The spin of five strongly repelling electrons on a seven-site cluster with nine bonds

The seven sites have one orbital each, and the nine bonds are 1–2–3–4–5–6, 1–5, 2–6, 2–7 and 4–6. The Hamiltonian is H = −t Σ hᵢⱼ + U Σ nᵢ↑nᵢ↓, where hᵢⱼ = Σσ (c†ᵢσ cⱼσ + h.c.) hops along a bond. Here t = −1, so energies are in units of |t|.

This finite Hubbard model holds five electrons, and E(S) is its lowest energy with total spin S. Which spin does the ground state have at large U, and from which U on can that be proved?

Each U that suffices for the proof is rounded up, as are bounds marked ≤. Ratios come from the printed numbers.

The one-electron levels are −2.3681, −1.6180, −0.5441, 0, 0.6180, 1.1065 and 2.8057. The fully polarized state fills the lowest five, for an energy of −3.9122 at any U. Let T be the hopping, P project on states with no doubly occupied site, and Q = 1 − P. At U = ∞ only PTP is left.

S | multiplets in P | in Q | lowest of T | lowest of PTP
1/2 | 105 | 385 | −8.5163 | −4.3723
3/2 | 84 | 140 | −6.8983 | −4.2481
5/2 | 21 | 0 | −3.9122 | −3.9122

The doublet wins at U = ∞, and since that state feels no repulsion, its energy E* ≈ −4.3723 is an upper bound at every U. For another spin, let γ be the height of PTP above E*, and κ the depth of T below E*, so that Q(H − E*)Q ≥ U − κ. With B = QTP, the Schur complement shows that this spin lies above E* once U > κ + ‖B(PTP − E*)⁻¹B†‖, and more crudely once U > κ + ‖B‖²/γ. For S = 3/2 the crude value is about 2.5260 + 13.50/0.1242. Keeping all of QHQ gives the exact U at which the spin passes E*. Each value is rounded up and verified (0.08 s in all), and covers every larger U. S = 5/2 has no states in Q, and stays above E*.

S | κ | γ | ‖B‖² | U that suffices: crude | with the resolvent | with all of QHQ
3/2 | 2.5260 | 0.1242 | 13.50 | 112 | 45.6 | 40.9

So the ground state is a doublet for every U ≥ 40.9. The crude test asks for 2.7 times that, and the resolvent for 1.11 times. The doublet's own energy is lower at finite U, and an upper bound found at one U holds for all smaller U. Using it in place of E* extends the proof a step at a time.

from U | E(1/2) ≤ | first other spin to reach it | proved down to U
40.9 | −4.6060 | 3/2 | 14.9
14.9 | −5.0084 | 3/2 | 6.98
6.98 | −5.6427 | 3/2 | 3.12
3.12 | −6.6041 | 3/2 | 0.56
0.56 | −8.0530 | none | 0

Together these prove S = 1/2 for all U ≥ 0. Uncertified values of E(S) − E*, for the spins that depend on U, are:

U | S = 1/2 | S = 3/2
1 | −3.358 | −2.017
2 | −2.747 | −1.612
5 | −1.650 | −0.882
10 | −0.927 | −0.416
20 | −0.477 | −0.135
50 | −0.191 | 0.022
100 | −0.095 | 0.073

Other electron numbers N < 7 go the same way. Near ties at U = ∞ are left undecided.

N | E* | other S | κ | γ | ‖B‖² | U with the resolvent | with all of QHQ
2 | −3.9861 (S = 1) | 0 | 0.7501 | 0.2358 | 11.74 | 16.4 | 11.7
3 | −4.9037 (S = 1/2) | 3/2 | −0.3735 | 0.3735 | 0.00 | 0 | 0
4 | −4.7942 (S = 1) | 0 | 3.1780 | 0.0257 | 18.99 | 228 | 222
4 | the same | 2 | −0.2640 | 0.2640 | 0.00 | 0 | 0
6 | −2.806 (S = 2 or 3, within 0.01) | – | – | – | – | – | –